Magnetization steps of spins 3/2 on a hexagonal bipyramid

All 8 sites have spin s = 3/2. H = Σ J Sᵢ·Sⱼ over 18 bonds:
J = 1 on the path 1–2–…–7, 1–6, 1–7, 1–8, 2–7, 2–8, 3–7, 3–8, 4–7, 4–8, 5–7, 5–8, 6–8
Bound the lowest energy E(S) of each total spin. With M the total Sᶻ, which M are provably the ground state's in H − hM?

Bounds on E(S) are rounded outwards (lower ones down, upper ones up). Gaps, steps and percentages come from the printed numbers.

The polarized state has E(12) = 18×2.25 = 40.5. A magnon Σ uᵢS⁻ᵢ lowers this by ε if εuᵢ = Σⱼ J sⱼ(uᵢ − uⱼ). Here Σⱼ J sⱼ is 6 on {1…6} and 9 on {7,8}, which leads to ε(ε − 9/2)²(ε − 15/2)²(ε − 9)²(ε − 12) = 0. The largest ε is 12. With each spin split into 2s spins 1/2, magnons are bosons whose hard cores and SᶻSᶻ repulsion (J > 0) only raise the energy, so E(12 − k) ≥ 40.5 − 12k, and ε is the saturation field. A mode with this ε has u = 1 on {1…6} and −3 on {7,8}.

For S = 6, split H − (1065/148)M into solvable pieces and their symmetry images, whose minima add up to a lower bound. S(A) sums the spins on the sites A, and a ⊗ b → c gives the sizes of two spins and of their sum. M′ is a piece's own M:
  (25/74) S₁·S₂ − (75/74)M′ is least at 3/2 ⊗ 3/2 → 2: (25/74)×(−3/4) − (75/74)×2 = −675/296; likewise S₁·S₆, S₂·S₃, S₃·S₄, S₄·S₅ and S₅·S₆
  (49/296) S(1,2,7)² − (245/296)M′ is least at spin 3/2: (49/296)×(15/4) − (245/296)×(3/2) = −735/1184 [12 images]
  (5/74) S(7,8)·S(1…5) − (55/148)M′ is least at 3 ⊗ 15/2 → 9/2: (5/74)×(−51/2) − (55/148)×(9/2) = −1005/296 [6 images]
Bonds in several pieces get their full J: 25/74 + 2×49/148 = 1 on 1–2; 2×49/148 + 5×5/74 = 1 on 1–7 (and bonds equivalent by symmetry). The pieces' fields total 2×75/74 + 4×245/296 + 5×55/148 = 1065/148 on 1…6; 6×245/296 + 6×55/148 = 1065/148 on 7, 8. Subtract the squares' s(s+1) terms, 6615/296. The sum is −6×675/296 − 12×735/1184 − 6×1005/296 − 6615/296 = −4725/74, so at M = S, E(S) ≥ −4725/74 + (1065/148)S.

A moment bound minimizes ⟨H⟩ requiring only ⟨O†O⟩ ≥ 0 for spin polynomials O of a given degree (at degree 3, scalars and vectors on connected sites), and that S² acts as S(S+1) in the moments used. From degree 2 it also uses two facts about a sector's lowest state: ⟨[H, Sᵢ·Sⱼ×Sₖ]⟩ = 0, and ⟨[O, [H, O]]⟩ ≥ 0 for O = Σ c Sᵢ·Sⱼ. At S = 6 the sizes are 5 (<0.1 s), 44 (<0.1 s) and 248 (0.7 s) moments. Certified bounds on E(S), with the pieces retuned for each S:
S | multiplets | magnons ≥ | pieces ≥ | degree 1 ≥ | degree 2 ≥ | degree 3 ≥ | trial ≤
11 | 7 | 28.500 | 27.710 | 13.499 | 28.499 | 28.499 | 28.500
10 | 28 | 16.500 | 15.214 | 2.499 | 17.499 | 17.499 | 17.501
9 | 84 | 4.500 | 4.657 | −7.501 | 7.499 | 7.499 | 7.501
8 | 202 | −7.500 | −5.290 | −16.501 | −1.501 | −1.501 | −1.499
7 | 406 | −19.500 | −13.383 | −23.495 | −9.501 | −9.501 | −9.499
6 | 700 | −31.500 | −20.676 | −26.867 | −16.501 | −16.501 | −16.499
5 | 1044 | −43.500 | −24.900 | −29.572 | −19.660 | −19.501 | −19.499
4 | 1351 | −55.500 | −28.500 | −31.607 | −22.148 | −21.948 | −21.937
3 | 1505 | −67.500 | −31.500 | −32.973 | −23.960 | −23.754 | −23.732
2 | 1400 | −79.500 | −31.500 | −33.663 | −25.093 | −24.906 | −24.879
1 | 1000 | −91.500 | −31.500 | −33.660 | −25.541 | −25.388 | −25.360
0 | 364 | −103.500 | −31.500 | −32.501 | −25.305 | −25.176 | −25.165

Relative to the spectrum's width, about 40.5 + 25.36 = 65.86, the worst gaps to the trial energies are 119% for magnons (at S = 0), 12% for pieces (at S = 3), 23% for degree 1 (at S = 8), 0.35% for degree 2 (at S = 3) and 0.043% for degree 3 (at S = 1).

M = S is lowest wherever its trial energy − hS is below the lower bound − hS′ of every other spin S′. That proves these steps below saturation:
  M = 1 between h = 0 and −24.906 + 25.36 = 0.454
  M = 2 between h = −24.879 + 25.388 = 0.509 and −23.754 + 24.879 = 1.125
  M = 3 between h = −23.732 + 24.906 = 1.174 and −21.948 + 23.732 = 1.784
  M = 4 between h = −21.937 + 23.754 = 1.817 and −19.501 + 21.937 = 2.436
  M = 5 between h = −19.499 + 21.948 = 2.449 and −16.501 + 19.499 = 2.998
  M = 6 between h = −16.499 + 19.501 = 3.002 and −9.501 + 16.499 = 6.998
  M = 7 between h = −9.499 + 16.501 = 7.002 and −1.501 + 9.499 = 7.998
  M = 8 between h = −1.499 + 9.501 = 8.002 and 7.499 + 1.499 = 8.998
  M = 9 between h = 7.501 + 1.501 = 9.002 and 17.499 − 7.501 = 9.998
  M = 10 between h = 17.501 − 7.499 = 10.002 and 28.5 − 17.501 = 10.999
  M = 11 between h = 28.5 − 17.499 = 11.001 and 40.5 − 28.5 = 12
The widest of these, at 1/2 of the full M, spans 33% of the saturation field. With the upper and lower bounds swapped, the same test shows that S = 0 is never lowest at any h ≥ 0.